Ground-state conditions that use the Hamiltonian: one C=O bond and one C–C π bond of ketene with its C2–O bond stretched to 1.50 Å

Ketene (C₂H₂O, SMILES C=C=O, with its heavy atoms numbered from the left), with its C2–O bond stretched from 1.16 to 1.50 Å. It lies in the yz plane. Bond lengths in Å: C1–C2 1.29. We keep 6 electrons in 6 atom-centred combinations of RHF/6-31G orbitals, and freeze the other 16. They are 1 = sp(C2→O), 2 = sp(O→C2), 3 = py(C2), 4 = py(O), 5 = px(C1), 6 = px(C2).

H = Σ h_pq E_pq + ½ Σ (pq|rs)(E_pq E_rs − δ_qr E_ps), where E_pq = a_p†a_q + b_p†b_q, and a and b annihilate up and down electrons. Our bounds are for this finite model, defined by these rounded integrals, with h_pq = h_qp, (pq|rs) = (qp|rs) = (rs|pq) and all others zero. All energies are in millihartree.
h11 = −2835, h22 = −2958, h33 = −2380, h44 = −2638, h55 = −1719, h66 = −2431, h12 = −386, h34 = −63, h56 = −104
(11|11) = 784, (11|22) = 488, (11|33) = 605, (11|44) = 403, (11|55) = 295, (11|66) = 613, (22|22) = 960, (22|33) = 355, (22|44) = 760, (22|55) = 208, (22|66) = 371, (33|33) = 610, (33|44) = 316, (33|55) = 339, (33|66) = 557, (44|44) = 780, (44|55) = 196, (44|66) = 326, (55|55) = 599, (55|66) = 335, (66|66) = 632
(12|12) = 13, (13|13) = 83, (14|14) = 4, (15|15) = 2, (16|16) = 78, (23|23) = 1, (24|24) = 56, (25|25) = 2, (26|26) = 2, (34|34) = 4, (35|35) = 2, (36|36) = 31, (45|45) = 1, (46|46) = 2, (56|56) = 5
(11|12) = 25, (11|34) = −5, (11|56) = −18, (22|12) = −18, (22|34) = −12, (22|56) = −23, (33|12) = 11, (33|34) = −11, (33|56) = −7, (44|12) = −22, (44|34) = −15, (44|56) = −20, (55|12) = 1, (55|34) = −10, (55|56) = −5, (66|12) = 9, (66|34) = −11, (66|56) = −6
(12|34) = 4, (12|56) = 1, (13|14) = 7, (13|23) = 5, (13|24) = 14, (14|23) = 2, (14|24) = 1, (15|16) = −7, (16|25) = 2, (16|26) = 2, (23|24) = 2, (25|26) = −1, (34|56) = 1, (35|36) = −1, (35|45) = −1, (36|46) = −1, (45|46) = −1

We want to raise a lower bound on the energy E of the lowest singlet by using that it is an eigenstate, and not just any state. The variational 2-RDM (two-electron reduced density matrix) lower bound, or bootstrap, is a semidefinite program. Its unknowns are the one- and two-body moments (expectation values), and it minimizes ⟨H⟩ under conditions that the true state meets. The moments that it finds, the minimizer, need not be those of any state. They can be taken real, and averaged over spin rotations and the changes of orbitals' signs that leave H unchanged. They obey the sum rules ⟨N⟩ = 6, ⟨E_pq N⟩ = 6⟨E_pq⟩ and ⟨S²⟩ = 0, with ⟨b_p†a_q S₊⟩ = 0 since S₊ = Σ a_p†b_p annihilates a singlet. The usual conditions are ⟨O†O⟩ ≥ 0 for every O that removes two electrons (the P condition), adds two (Q) or moves one (G), and each splits into a singlet and a triplet block by the spin of O. We first tried the removal, attachment and spin-flip conditions below on top of P, Q and G, with thresholds just under the exact ones, but together they closed under 1% of the gap. So, to give them more to do, we start with P and Q alone. At each step we try further conditions, going on to larger ones, up to a limit, if none gains much. We shortlist them by their results, and from that list keep the cheapest that gains at least half as much as the best.

For orbital 1, say, α1 = a1†a1, β1 = b1†b1, α1′ = 1 − α1, n1 = E11, m1 = 2 − n1, q1 = n1 − 1, S1 is its spin, and s1 projects on single occupation. A configuration lists the number of electrons in each orbital. The upper bound comes from a trial state, here the lowest singlet eigenvector, at −9970.395. Its main configurations, with their weights rounded down, are 111111 21.2%, 110211 18.1%, 021111 10.0%, 200211 8.8%, 111120 6.2%, 110220 4.9%. Numbers are computed in floating point unless they are called proved. Proved bounds are rounded outwards. Unproved energies and gains can be off by 1 in their last digit, as we round them so that they add up. Working uses the printed numbers, an expectation value given without working uses the unrounded moments, and a 0 may be a small number rounded.

Erdahl's T1 condition is ⟨O†O + OO†⟩ ≥ 0 for any sum O of products of three annihilators. The three-body terms cancel.
If O takes the state into sectors whose energies are all at least E + Δ, then ⟨O†[H, O]⟩ ≥ Δ⟨O†O⟩. With O a combination of single annihilators (removal) or creators (attachment), this is a matrix condition on the two-body moments, as in the extended Koopmans theorem. For spin flips, O is a combination of the a_p†b_q, and we add the same inequality for O†, which cancels the three-body terms.

We need proved thresholds Δ. The trial state proves E ≤ −9970.395, and P, Q, G and all of T1 prove these bounds on the neighbouring sectors, all rounded outwards.
Removing an electron gives a doublet, at least −9534.098. So removal energies are at least −9534.098 − (−9970.395) ≥ 436.
Adding an electron gives a doublet, at least −9820.348. So attachment energies are at least −9820.348 − (−9970.395) ≥ 150.
Flipping a spin gives a triplet, at least −9848.959. So spin-flip energies are at least −9848.959 − (−9970.395) ≥ 121.

Step 1. P and Q give −10299.271, which leaves a gap of 328.876. We show a few of the moments, rounded, in units of 10⁻³. We mostly pick ones that differ a lot from the trial state's, or that a test below depends on.
moment | meaning | trial state | minimizer
s4 | py(O) singly occupied | 518 | 814
q1q4 | excess electrons in sp(C2→O) times excess electrons in py(O) | 82 | 646
q1q5 | excess electrons in sp(C2→O) times excess electrons in px(C1) | 15 | 730
q2q6 | excess electrons in sp(O→C2) times excess electrons in px(C2) | 15 | 730
q3q5 | excess electrons in py(C2) times excess electrons in px(C1) | −24 | 352
E43 | an electron from py(C2) to py(O) | 808 | 727
E12E43 | electrons from sp(O→C2) to sp(C2→O) and from py(C2) to py(O) | 963 | 1644
Against the trial state, the minimizer changes the terms of H that move no electrons by −571.59. Among the others, it saves most on moving two electrons from sp(O→C2) and py(C2) to sp(C2→O) and py(O) (−5.47), then a pair from sp(C2→O) to sp(O→C2) (−2.43), then two electrons from sp(C2→O) and py(C2) to sp(O→C2) and py(O) (−1.94).

The largest Δ at which each condition holds in the trial state is 473 for removal, 179 for attachment and 177 for spin flips, and in the minimizer 250, 137 and 5. That leaves out the eigenvectors of the right-hand side's matrix with eigenvalues under 0.0001.

At each step we search separately for broken removal, attachment and spin-flip inequalities, and reserve up to two numbered tests for them in this step, and up to one in each later step, even if other kinds of test promise more. To find the other numbered tests, we scan thousands of simple inequalities at the minimizer, and pick a few that it breaks, favouring short ones with a large estimated gain. For contrast, we sometimes add one that it meets.

(1) This tests the energy of adding an electron to px(C1) and px(C2), with O = 5 a5† + a6†. We write out the commutator's largest terms, with the moments as plain numbers, and add the others last.
⟨O†[H, O]⟩ = ⟨7475 s5 − 5392.75 − 3638.75 q1q5 − 2531.25 q2q5 − 4208.75 q3q5 − 2395 q4q5 + 1447.5 E65 + …⟩ = 7475(0.8359) − 5392.75 − 3638.75(0.7303) − 2531.25(−0.6656) − 4208.75(0.3517) − 2395(−0.5621) + 1447.5(0.7411) + 355.06 ≈ 1176.84
⟨O†O⟩ = ⟨13 − (25/2) q5 − ½ q6 − 5 E65⟩ = 8.5819
With Δ = 150, ⟨O†[H, O]⟩ − Δ⟨O†O⟩ = 1176.84 − 150(8.5819) = −110.445, which is impossible. The trial state gives 898.73. Mixing in 110.445/1009.175 ≈ 11% of the trial state would repair it, so alone it can close at most that much of the gap.

(2) This tests the energy of flipping a spin in py(O), with O = a4†b4.
⟨[O†, [H, O]]⟩ = ⟨112 E43 − 14 E42E13 + 15 E43n4 + (32/3) S3·S4 − 4 E12E43 − 11 E43m3 + 12 E43q2 + …⟩ = 112(0.7272) − 14(−0.8206) + 15(0.559) + (32/3)(−0.6643) − 4(1.6439) − 11(0.5591) + 12(0.2448) + (−1.52) ≈ 82.93
⟨O†O + OO†⟩ = ⟨s4⟩ = 0.8141
With Δ = 121, ⟨[O†, [H, O]]⟩ − Δ⟨O†O + OO†⟩ = 82.93 − 121(0.8141) ≈ −15.58, which is impossible. The trial state gives 31.91. So alone it can close at most 15.58/47.49 ≈ 33% of the gap.

(3) An orbital that is empty or doubly occupied acts as a spin ½ (Anderson's pseudospin), which adding a pair flips. W = ¼[(n1 − 1)(n4 − 1) − (E14² + E41²)] is a product of the pseudospins of sp(C2→O) and py(O). It is ¼ or −¾ if neither is singly occupied, and otherwise 0. So W ≤ ¼(1 − s1).
⟨¼(1 − s1) − W⟩ = ⟨¼ − ¼ s1 − ¼ q1q4 + ½ E41²⟩ = 250 − ¼(803) − ¼(646) + ½(1) ≈ −112, which is impossible. The trial state gives 75.

T2 is like T1, but for products of a creator followed by two annihilators. T2′ extends T2 by letting each of its two squares add its own single annihilators, on any of the same orbitals, to O. Braces limit O to some orbitals. We can ask that a few orbitals have a positive reduced density matrix, with only the electron numbers and spins that the other orbitals can complete. Its higher moments are new unknowns, shared with any other condition on those orbitals.
A condition's cost is its number of Lagrange multipliers: one for an equation or inequality, and r(r + 1)/2 for each spin block with r rows, which makes 2034 for P, Q and G. Its least eigenvalue is that of its matrix at the current minimizer, in the moments' units, with a row for each distinct product of operators. Its gain is the rise in the bound when we add it and solve again. A density matrix has a row for each allowed state. Higher moments are chosen to make the least eigenvalue as large as possible, even where kept conditions share them.
To search for good orbitals for a type of condition, we estimate the gains of many choices, solve with up to three of the most promising, and list the best. Other candidates may just take the orbitals of a numbered test. In all we solve with 11 conditions, and list 9.
condition | cost | least eigenvalue | gain
(2) alone | 1 | – | 8.504
(1) alone | 1 | – | 0.484
density matrix of {1,4} | 15 | −71 | 36.124
attachment energies ≥ 150 | 21 | – | 0.484
removal energies ≥ 436 | 21 | – | 30.911
T2′ on {2,4} | 81 | −121 | 117.552
singlet G | 666 | −1174 | 309.039
spin-flip energies ≥ 121 | 666 | – | 12.196
triplet G | 666 | −114 | 10.867
We keep singlet G, and the gap falls to 19.837.

Step 2.
moment | meaning | trial state | minimizer
S2·S5 | spin correlation of sp(O→C2) and px(C1) | 24 | 78
S3·S4 | spin correlation of py(C2) and py(O) | −383 | −418
S3·S6 | spin correlation of py(C2) and px(C2) | 20 | 76
S5·S6 | spin correlation of px(C1) and px(C2) | −506 | −525
E21² | a pair from sp(C2→O) to sp(O→C2) | 368 | 333

(4) This tests the spins and occupations of sp(O→C2), px(C1) and px(C2) with the T2 operators u = E25a6 and v = E26a5, writing (u,v) for ⟨u†v + vu†⟩.
(u,u) = ⟨½ − ½ q2q5 − ½ q2q6 + ½ q5q6 − 2 S2·S5⟩ = 500 − ½(−14) − ½(21) + ½(−300) − 2(78) = 190.5
(v,v) = ⟨½ − ½ q2q5 − ½ q2q6 + ½ q5q6 − 2 S2·S6⟩ = 500 − ½(−14) − ½(21) + ½(−300) − 2(−77) = 500.5
(u,v) = ⟨−¼ + ¼ q2q5 + ¼ q2q6 − ¼ q5q6 + S2·S5 + S2·S6 − S5·S6⟩ = −250 + ¼(−14) + ¼(21) − ¼(−300) + 78 + (−77) − (−525) ≈ 353
For O = 3u − 2v, (O,O) = 9(190.5) + 4(500.5) − 12(353) = −519.5, which is impossible. The trial state gives 190. So alone it can close at most 519.5/709.5 ≈ 73% of the gap.

(5) W = 5 S3·S4 − 3 S3·S6 vanishes unless py(C2) has an unpaired electron. If only orbital 4 has one too, W ≥ −15/4, and if only 6 has, W ≥ −¾. If both have, W is ½ in the quartet and −4 or 3 in the doublets. So W ≥ −4 s3.
⟨4 s3 + 5 S3·S4 − 3 S3·S6⟩ = 4(549) + 5(−418) − 3(76) = −122, which is impossible. The trial state gives 96. So alone it can close at most 122/218 ≈ 56% of the gap.

The stability condition is ⟨[O†, [H, O]]⟩ ≥ 0 for every combination O of the E_pq, which keeps N and S and so can't lower the energy.
We solve with 12 conditions, and list 10.
condition | cost | least eigenvalue | gain
(5) alone | 1 | – | 1.376
(4) alone | 1 | – | 1.950
attachment energies ≥ 150 | 21 | – | 0.000
removal energies ≥ 436 | 21 | – | 0.000
T2′ on {5,6} | 81 | −7.7 | 0.286
T2′ on {2,4} | 81 | 33 | 0.000
(4) for every choice of orbitals | 120 | – | 5.228
spin-flip energies ≥ 121 | 666 | – | 0.593
stability condition | 666 | – | 0.000
triplet G | 666 | −84 | 10.377
The last addition has cut the gain of removal energies ≥ 436 from 30.911 to 0.000. We keep (4) for every choice of orbitals, and the gap falls to 14.609.

Step 3.
moment | meaning | trial state | minimizer
s6 | px(C2) singly occupied | 679 | 659
S1·S6 | spin correlation of sp(C2→O) and px(C2) | 24 | 39
S3·S4 | spin correlation of py(C2) and py(O) | −383 | −414
S5·S6 | spin correlation of px(C1) and px(C2) | −506 | −515
E65 | an electron from px(C1) to px(C2) | 924 | 930

(6) X = q1 + q2 + q4, the electrons in sp(C2→O), sp(O→C2) and py(O) less 3, takes integer values, so X² ≥ X.
⟨X⟩ = ⟨q1 + q2 + q4⟩ = −24 + 32 + 420 = 428
⟨X²⟩ = ⟨3 − s1 − s2 − s4 + 2 q1q2 + 2 q1q4 + 2 q2q4⟩ = 3000 − 620 − 618 − 545 + 2(−369) + 2(59) + 2(−77) = 443
⟨½X(X − 1)⟩ = ½(443) − ½(428) = 7.5, so it holds. The trial state gives 23.

(7) The spin of px(C1) can couple to px(C2) only while that holds one electron, and S5·S6 is −¾ in a singlet and ¼ in a triplet. So S5·S6 ≥ −¾ s6.
⟨¾ s6 + S5·S6⟩ = ¾(659) + (−515) = −20.75, which is impossible. The trial state gives 3.5. So alone it can close at most 20.75/24.25 ≈ 86% of the gap.

We solve with 10 conditions, and list 8.
condition | cost | least eigenvalue | gain
(7) alone | 1 | – | 0.596
(6) for every choice of orbitals | 20 | – | 0.000
removal energies ≥ 436 | 21 | – | 0.000
attachment energies ≥ 150 | 21 | – | 0.000
(7) for every choice of orbitals | 30 | – | 0.596
T2′ on {5,6} | 81 | −16 | 0.610
triplet G | 666 | −34 | 5.329
spin-flip energies ≥ 121 | 666 | – | 0.069
The last addition has raised the gain of T2′ on {5,6} from 0.286 to 0.610. We keep triplet G, and the gap falls to 9.280.

Step 4. The unit is now 10⁻⁴.
moment | meaning | trial state | minimizer
q4q5 | excess electrons in py(O) times excess electrons in px(C1) | 233 | 309
S3·S5 | spin correlation of py(C2) and px(C1) | −218 | −372
S4·S6 | spin correlation of py(O) and px(C2) | −219 | −384
E31² | a pair from sp(C2→O) to py(C2) | −216 | −288
E61² | a pair from sp(C2→O) to px(C2) | −67 | −213
Against the trial state, the minimizer changes the terms of H that move no electrons by −16.67. Among the others, it saves most on moving a pair from sp(C2→O) to px(C2) (−1.13), then a pair from sp(C2→O) to py(C2) (−0.60), then a pair from sp(O→C2) to py(O) (−0.47).

(8) An odd number of electrons in py(O), px(C1) and px(C2) leaves a net spin. With Y = q4 − q5 − q6 and T = S4 + S5 + S6, Y + 2Tz is odd, so its square is at least 1, and averaging over rotations gives 3Y² + 4T² ≥ 3.
⟨Y²⟩ = ⟨3 − s4 − s5 − s6 − 2 q4q5 − 2 q4q6 + 2 q5q6⟩ = 30000 − 5304 − 6856 − 6828 − 2(309) − 2(−254) + 2(−3151) = 4600
⟨T²⟩ = ⟨¾ s4 + ¾ s5 + ¾ s6 + 2 S4·S5 + 2 S4·S6 + 2 S5·S6⟩ = ¾(5304) + ¾(6856) + ¾(6828) + 2(345) + 2(−384) + 2(−5105) = 3953
⟨3Y² + 4T² − 3⟩ = 3(4600) + 4(3953) − 30000 = −388, which is impossible. The trial state gives 192.

Three sets in braces give the orbitals for each of O's three factors.
We solve with 16 conditions, and list 8.
condition | cost | least eigenvalue | gain
removal energies ≥ 436 | 21 | – | 0.000
attachment energies ≥ 150 | 21 | – | 0.000
(8) for every choice of orbitals | 60 | – | 0.190
T2′ on {5,6} | 81 | −0.69 | 0.004
T1 on {1,2,3,4} | 220 | −74 | 2.591
T2′ on {1,2,3,4}†{6}{5,6} | 310 | −52 | 1.200
T1 on {1,6}{5,6}{2,3,4,5} | 406 | −75 | 2.223
spin-flip energies ≥ 121 | 666 | – | 0.000
We keep T1 on {1,2,3,4}, and the gap falls to 6.689.

Step 5.
moment | meaning | trial state | minimizer
S1·S6 | spin correlation of sp(C2→O) and px(C2) | 238 | 413
S2·S5 | spin correlation of sp(O→C2) and px(C1) | 238 | 399
S5·S6 | spin correlation of px(C1) and px(C2) | −5057 | −5102
E61² | a pair from sp(C2→O) to px(C2) | −67 | −232
E63² | a pair from py(C2) to px(C2) | −53 | −183

(9) This tests the spins and occupations of sp(C2→O), px(C1) and px(C2) with the T2 operators u = b6†a5a6, v = b1†a1a5 and w = b4†a4a5.
(u,u) = ⟨α5α6β6′ + α5′α6′β6⟩ = ⟨½ s6 + ⅔ S5·S6⟩ = ½(6808) + ⅔(−5102) ≈ 2.7
(v,v) = ⟨α1β1′α5 + α1′β1α5′⟩ = ⟨½ s1 + ⅔ S1·S5⟩ = ½(5918) + ⅔(−416) ≈ 2682
(w,w) = ⟨α4β4′α5 + α4′β4α5′⟩ = ⟨½ s4 + ⅔ S4·S5⟩ = ½(5228) + ⅔(310) ≈ 2821
(u,v) = ⟨a1†b6†b1a6⟩ = ⟨−⅔ S1·S6⟩ = −⅔(413) ≈ −275
(u,w) = ⟨a4†b6†b4a6⟩ = ⟨−⅔ S4·S6⟩ = −⅔(−334) ≈ 223
(v,w) = ⟨−a1†b4†b1a4⟩ = ⟨⅔ S1·S4⟩ = ⅔(−350) ≈ −233
For O = 13u + v − w, (O,O) = 169(2.7) + 2682 + 2821 + 26(−275) − 26(223) − 2(−233) ≈ −6523, which is impossible. The trial state gives 1967. So alone it can close at most 6523/8490 ≈ 77% of the gap.

Doublet or quartet limits O to that spin.
We solve with 17 conditions, and list 9.
condition | cost | least eigenvalue | gain
(9) alone | 1 | – | 1.044
(9) with any coefficients | 6 | −39 | 1.235
attachment energies ≥ 150 | 21 | – | 0.000
removal energies ≥ 436 | 21 | – | 0.000
T2′ on {5,6} | 81 | −4.9 | 0.038
T2′ on {1,5,6} | 606 | −44 | 1.317
spin-flip energies ≥ 121 | 666 | – | 0.000
T1 on {1,2,3,5,6} | 875 | −88 | 2.768
quartet T2 on {2,3,6}†{1,4,5,6}{2,3,4,5,6} | 903 | −61 | 1.917
We keep T1 on {1,2,3,5,6}, and the gap falls to 3.921.

How much does the threshold matter? The least removal energy, from the sectors' lowest eigenvalues, is 444.2. We impose the removal condition with several thresholds, valid or not.
Δ | bound at the start | with our other additions
386 | −10282.849 | −9974.316
436 | −10268.360 | −9974.316
477 | −10251.519 | −9974.249
492 | −10243.976 | −9970.167
572 | −10073.319 | over 100 above the trial state
From Δ = 492 on, a result lies above the trial state's −9970.395. So a threshold that is only guessed can give a false bound.

Our five additions cost 2547. Leaving out each addition in turn would lose 47.301, 0.000, 1.962, 1.799 and 2.768. So (4) for every choice of orbitals could now be dropped. For comparison, P, Q and G leave 9.460 alone, or 0.604 with all of T2′.

For the conditions that we kept, the Lagrange multipliers write H as a constant plus terms with nonnegative expectation values (a sum-of-squares certificate, too long to print). Rounding them and the trial state, checking in exact arithmetic and rounding the result outwards proves −9974.317 ≤ E ≤ −9970.395.
Evaluating the certificate in the trial state shows where the remaining gap is, rounded so as to add up: 0.062 in P, 0.240 in Q, 2.049 in singlet G, 0.214 in triplet G, 0.413 in T1 on {1,2,3,4} and 0.943 in T1 on {1,2,3,5,6}. The other condition has under 0.001.